Four-photon Rabi model with a Kerr term: can a converged truncation be trusted?

A doublet (σz = ±1, σ₊ = σ₋† = |↑⟩⟨↓|) couples to an untruncated oscillator a. In units of a's quantum,
H = a†a + σz + 0.03a†²a² + 0.01(a⁴ + a†⁴)(σ₊ + σ₋).
Among the states that H connects to |2,↓⟩ (two quanta), the lowest level seems to settle when a few are kept. Is that plateau the sector's ground energy?

Bounds are rounded outwards (lower ones down, upper ones up). Gaps and percentages come from the printed numbers, and the percentage for the plateau is rounded up.

a⁴σ₊ annihilates |2,↓⟩, and a†⁴σ₊ and a†⁴σ₋ alternately generate |2,↓⟩, |6,↑⟩, |10,↓⟩, |14,↑⟩, |18,↓⟩, …. In this chain d(n) = ⟨n|H|n⟩ and β(n) = ⟨n−1|H|n⟩², counting sites from 0.
|8j+2,↓⟩: d(2j) = (8j+2) − 1 + 0.03(8j+2)(8j+1) = 1.92j² + 8.72j + 1.06, β(2j) = 0.0001(8j+2)(8j+1)(8j)(8j−1).
|8j+6,↑⟩: d(2j+1) = (8j+6) + 1 + 0.03(8j+6)(8j+5) = 1.92j² + 10.64j + 7.9, β(2j+1) = 0.0001(8j+6)(8j+5)(8j+4)(8j+3).
Thus d = 1.06, 7.9, 11.7, 20.46, 26.18, 36.86, 44.5, 57.1, … and β = 0, 0.036, 0.504, 2.4024, 7.344, 17.556, 35.88, 65.772, ….

Cut after sites 1, 2, 3, 4, 6 and 8, the chain gives the upper bounds 1.05474089, 1.05470429, 1.05470386, 1.05470385, 1.05470385 and 1.05470385.

Further along, a flat wave of alternating sign has about this energy:
n | (d(n) + d(n+1))/2 | β(n+1) | β(n+2) | mean d minus both √β
2 | 16.08 | 2.4024 | 7.344 | 11.8
4 | 31.52 | 17.556 | 35.88 | 21.3
10 | 100.88 | 391.644 | 552.72 | 57.6
20 | 293.28 | 5096.532 | 6132.456 | 144
40 | 966.08 | 73218.948 | 80604.888 | 412
100 | 5288.48 | 2677117.716 | 2784593.064 | 1984
200 | 20172.48 | 41889243.396 | 42728577.624 | 7164
400 | 78740.48 | 662763318.756 | 669397122.744 | 27124

For any weight q > 0, a link can lower the energy by at most qψ(n)² + (β/q)ψ(n−1)², by a completed square. So H ≥ diag R, with R(n) = d(n) − q(n) − β(n+1)/q(n+1) and q(0) = 0. The weights q(2j) = 0.025(8j+2)(8j+1) and q(2j+1) = 0.025(8j+6)(8j+5) give, for n ≥ 1,
R(2j) = 1.92j² + 8.72j + 1.06 − 0.025(8j+2)(8j+1) − 0.004(8j+4)(8j+3) = 0.064j² + 7.896j + 0.962,
R(2j+1) = 1.92j² + 10.64j + 7.9 − 0.025(8j+6)(8j+5) − 0.004(8j+8)(8j+7) = 0.064j² + 7.96j + 6.926.
So the lowest energy is E ≥ R(0) = 1.012.

Now keep up to 4 sites exact. Beyond site 3, R(n) ≥ R(4) = 17.01 ≥ x = 1.05469, so there the pivots of H − x, eliminated inwards by p(n) = d(n) − x − β(n+1)/p(n+1), are at least q(n). From q(4) = 7.65, rounding down:
p(3): 19.40531 − 7.344/7.65 → 18.44531
p(2): 10.64531 − 2.4024/18.44531 → 10.51506
p(1): 6.84531 − 0.504/10.51506 → 6.79737
p(0): 0.00531 − 0.036/6.79737 → 0.00001
All are positive, so E ≥ 1.05469. Each row below is a separate certificate, whose pivots keep more digits than the worked ones. With S = d(0) − E ≈ 0.00530:
last site kept | lower (pivots) | upper (chain cut there) | gap/S | time
1 | 1.05456 | 1.05475 | 0.036 | 6 ms
2 | 1.0547023 | 1.0547043 | 3.8e-4 | 5 ms
3 | 1.054703829 | 1.054703853 | 4.5e-6 | 6 ms

So the plateau is the lowest level, to within 0.0004% of S. The last trial state peaks on site 0, |2,↓⟩, with ⟨a†a⟩ ≈ 2.00 and ⟨σz⟩ ≈ −0.998 (uncertified). The first bound is short by 806% of S.